The second heavy-hole miniband of a GaAs/AlGaAs superlattice with five layers in 13.5 nm

At zero in-plane momentum, a heavy hole's envelope u(z) has H = −(d/dz) p (d/dz) + V, with p = (38.1/m) meV nm² for a relative mass m. These model layers repeat without end:

layer | material | d (nm) | V (meV) | m
1 | Al0.2Ga0.8As | 2 | 100 | 0.37
2 | GaAs | 5 | 0 | 0.35
3 | Al0.1Ga0.9As | 1.5 | 50 | 0.36
4 | Al0.4Ga0.6As | 1.5 | 200 | 0.39
5 | GaAs | 3.5 | 0 | 0.35

Enclose miniband 2 for all Bloch vectors, in meV.

All bounds are rounded outwards (lower ones down, upper ones up). Widths, gaps and percentages come from the printed bounds.

A free (Neumann) cut lets u jump, so it can only lower the levels. A hard (Dirichlet) one forces u = 0, and can only raise them. Neither leaves any dependence on the Bloch vector. Cutting all five interfaces leaves boxes with levels V + p(jπ/d)², from j = 0 if free and j = 1 if hard. Here p ≈ 103.0, 108.857, 105.83, 97.69, 108.857 and pπ²/d² ≈ 254.1, 42.98, 464.2, 428.5, 87.70. Rounded outwards, the free levels start 0, 0, 42 and the hard ones 43, 88, 172.

Cutting through the middles of layers 1 and 4 leaves two wells.

between layers | lowest free levels ≥ | lowest hard levels ≤
1 and 4 | 17.0, 63.5 | 20.8, 79.9
4 and 1 | 29.8, 110.4 | 44.2, 174.5

Sorted, these put miniband 2 in [29.8, 44.2] and miniband 3 above 63.5, which proves a gap between them.

Each level is certified by a count. A layer's solution with end values u and w gives ⟨H − E⟩ = a(u² + w²) − 2buw, where q = √(|E − V|/p), a = pq cot qd and b = pq/sin qd (hyperbolic if E < V). Adding these forms gives an exact Schur complement, a cyclic matrix in which neighbouring interfaces couple by −b (the last by +b if u is antiperiodic). So the levels below E number Σ ⌊qd/π⌋, over layers with E > V, plus that matrix's negative pivots (Wittrick–Williams).

By Floquet theory the bottom of miniband 2 is the second antiperiodic level. At E = 35.6, with p and q unrounded in the later columns:

layer | E − V | q | qd | a | b
1 | −64.4 | 0.7908 | 1.582 | 88.625 | 34.970
2 | 35.6 | 0.5719 | 2.859 | −214.670 | 223.514
3 | −14.4 | 0.3689 | 0.553 | 77.613 | 67.080
4 | −164.4 | 1.2972 | 1.946 | 132.011 | 36.965
5 | 35.6 | 0.5719 | 2.002 | −28.606 | 68.510

From the interface before layer 1, the diagonal is 60.019, −126.045, −137.057, 209.624, 103.405 and the corner entry 68.510. These rounded entries have pivots 60.0, −146, 204, 188, 0.58, of the same signs as the exact ones, so the count is 0 + 1 = 1 and the bottom is above 35.6.

The top of miniband 2 is the second periodic level. At E = 36.8:

layer | E − V | q | qd | a | b
1 | −63.2 | 0.7834 | 1.567 | 88.019 | 35.206
2 | 36.8 | 0.5814 | 2.907 | −264.990 | 272.444
3 | −13.2 | 0.3532 | 0.530 | 77.035 | 67.360
4 | −163.2 | 1.2925 | 1.939 | 131.606 | 37.104
5 | 36.8 | 0.5814 | 2.035 | −31.690 | 70.783

From the interface before layer 1, the diagonal is 56.329, −176.971, −187.955, 208.641, 99.916 and the corner entry −70.783. These rounded entries have pivots 56.3, −199, 185, 184, −0.25, of the same signs as the exact ones, so the count is 0 + 2 = 2 and the top is below 36.8.

Bisecting on the same count gives the levels for each choice of cut:

cut at | bottom ≥ | top ≤ | excess over the last row's width | time
every interface | 0 | 88 | 7552% | –
every barrier | 29.8 | 44.2 | 1152% | 0.2 s
middle of layer 1 only | 31.93 | 40.83 | 674% | 71 ms on average
middle of layer 2 only | 19.8 | 65.0 | 3830% | –
middle of layer 3 only | 35.55 | 36.89 | 17% | –
middle of layer 4 only | 33.78 | 38.74 | 331% | –
middle of layer 5 only | 32.6 | 68.8 | 3048% | –
no cut | 35.64 | 36.79 | – | 60 ms

The free cut in layer 1 loses about 3.7 at the bottom. Adding γu² just after it and subtracting γu² just before it changes nothing in the uncut crystal, but makes the bound 34.46 at γ = −37, 35.64 at γ = −74 and 24.13 at γ = −150 meV nm. These γ are chosen from the uncut crystal's edge state, as about half, once and twice its p(du/dz)/u ≈ −74.0 there.

With no cut, the bottom is also at most 35.65 and the top at least 36.78, so the width lies in [1.13, 1.15]. Miniband 1 ends in [18.72, 18.73], so the gap below lies in [16.91, 16.93]. Miniband 3 starts in [69.84, 69.85], so the gap above lies in [33.05, 33.07].